Exactly solvable pieces for the spin-1/2 Heisenberg model on the breathing pyrochlore lattice, J = (1, −2/3)

Spins 1/2 sit on the infinite breathing pyrochlore lattice. Its 3D cell has four sites (A1 to A4), and A2(0,0,1) is A2 shifted by (0,0,1) cells. Each cell's twelve bonds form two symmetry classes:
class 1, J₁ = 1: A1–A2, A1–A3, A1–A4, A2–A3, A2–A4, A3–A4 (making tetrahedra)
class 2, J₂ = −2/3: A1–A2(0,0,1), A1–A3(0,−1,0), A1–A4(−1,0,0), A2–A3(0,−1,−1), A2–A4(−1,0,−1), A3–A4(−1,1,0) (making tetrahedra)
H = Σ J Sᵢ·Sⱼ counts each bond once, with ħ = 1. Bound the ground-state energy per site, e.

Decimal bounds are rounded outwards (lower ones down, upper ones up). Gaps and percentages come from the printed numbers.

Let cₖ be the mean of ⟨S·S⟩ over class k. The classes have 3/2 and 3/2 bonds per site, so e = (3/2)c₁ − c₂. An operator inequality on a small piece, averaged over its symmetry copies, constrains c₁ and c₂ in any state. Minimizing e under such constraints gives a lower bound. A piece's sites are numbered as listed, and a sum of spins shares its letter with its quantum number.

Single bonds allow −3/4 ≤ c₁, c₂ ≤ 1/4, so e ≥ −11/8, with the optimum c = (−3/4, 1/4).

Stars.
(a) On the three-arm star {A1, A2, A3, A4}, K = S₂+S₃+S₄ and T = S₁+K give S₁·K = (1/2)T(T+1) − (1/2)K(K+1) − 3/8, with minimum −5/4 at (K, T) = (3/2, 1) (next −3/4 at (1/2, 0), then 1/4 at (1/2, 1)). Its three bonds of class 1 give 3c₁ ≥ −5/4, which the last optimum's −9/4 violates.
By c₂ ≤ 1/4 and (a), e = (−c₂) + (1/2)(3c₁) ≥ −1/4 − 5/8 = −7/8, now at c = (−5/12, 1/4).

Simplices.
(b) On the triangle {A1, A2, A4}, T = S₁+S₂+S₃ gives S₁·S₂ + S₁·S₃ + S₂·S₃ = (1/2)T(T+1) − 9/8, with minimum −3/4 at T = 1/2 (next 3/4 at 3/2). Its three bonds of class 1 give 3c₁ ≥ −3/4, which the last optimum's −5/4 violates.
By c₂ ≤ 1/4 and (b), e = (−c₂) + (1/2)(3c₁) ≥ −1/4 − 3/8 = −5/8, now at c = (−1/4, 1/4).

Complete multipartite pieces.
(c) On the square {A1, A2, A3, A4} (opposite corners first), K = S₁+S₂, L = S₃+S₄ and T = K+L give K·L = (1/2)T(T+1) − (1/2)L(L+1) − (1/2)K(K+1), with minimum −2 at (K, L, T) = (1, 1, 0) (next −1 at (1, 1, 1)). Its four bonds of class 1 give 4c₁ ≥ −2, which the last optimum's −1 satisfies.
They gain nothing, as c = (−1/4, 1/4) still satisfies both inequalities kept for these pieces. The other is 4c₂ ≥ −2, from equal weights on the square {A1, A2(0,0,1), A3(0,−1,0), A4(−1,0,0)} (opposite corners first).

Pieces with weighted inner bonds gain nothing, as c = (−1/4, 1/4) still satisfies all 28 inequalities kept for these pieces, which aren't listed here.

Trial states give upper bounds.
Put A3 and A4 down and A1 and A2 up, reversing with each step along the first or second axis. Then 4 of 6 and 0 of 6 bonds are antiparallel, so c = (−1/12, 1/4) and e ≤ −3/8 = −0.375.
On each antiparallel bond, with i up and j down, now apply exp(−2iθ SˣᵢSʸⱼ), and write s = sin θ, u = cos θ. These gates commute, and a partner of spin S shortens a site's mean spin by u^(2S). Summing 2S over a site's partners gives m = 2. With g = uᵐ⁻¹, a gated bond's ⟨S·S⟩ is multiplied by gᵢgⱼ + s(gᵢ + gⱼ), and any other's by u^(2S) for each partner that its ends don't share:
  c₁ = 1/12 − (1/6)u² − (1/3)su
  c₂ = (1/4)u⁴
At s = 0.3, c ≈ (−0.16373, 0.20702) and e ≤ −0.4526.
Or isolate the bonds {A1, A2} and {A3, A4}, repeated in every cell. Rotation-averaged ground states make all other bonds vanish. So e ≤ (−2 × 3/4)/4 = −3/8 = −0.375.

Each row keeps the pieces above it, except in the last column. Gaps run from the exact fractions above to the −0.4526 of the gated state, relative to its magnitude.
pieces added | inequalities kept for these pieces (the strongest for each left side) | e ≥ | gap | e ≥ from these and single bonds
single bonds | 4 | −1.3750 | 204% | −1.3750
stars | 7 | −0.8750 | 93% | −0.8750
simplices | 2 | −0.6250 | 38% | −0.6250
complete multipartite pieces | 2 | −0.6250 | 38% | −1.0000
pieces with weighted inner bonds | 28 | −0.6250 | 38% | −0.6250
The last column also rests on:
  6c₁ ≥ −3/2, from weights 2 (3–4) and 1 (1–3, 1–4, 2–3, 2–4) on the braced square {A1, A2, A3, A4}
  for complete multipartite pieces, e = (−c₂) + (3/8)(4c₁) ≥ −1/4 − 3/4 = −1
  for pieces with weighted inner bonds, e = (−c₂) + (1/4)(6c₁) ≥ −1/4 − 3/8 = −5/8
Of the inequalities kept in all rows together, 34 aren't printed above, as no bound in the table needs them.

So −0.6250 ≤ e ≤ −0.4526. The gated state leaves slack 0.0430 in c₂ ≤ 1/4 and 0.2588 in (b). Multiplied by 1 and 1/2, that is 25% and 75% of the gap of 0.1724. With e ≤ −0.4526, single bonds and the lettered inequalities force −0.250 ≤ c₁ ≤ −0.135; c₂ ≥ 0.077.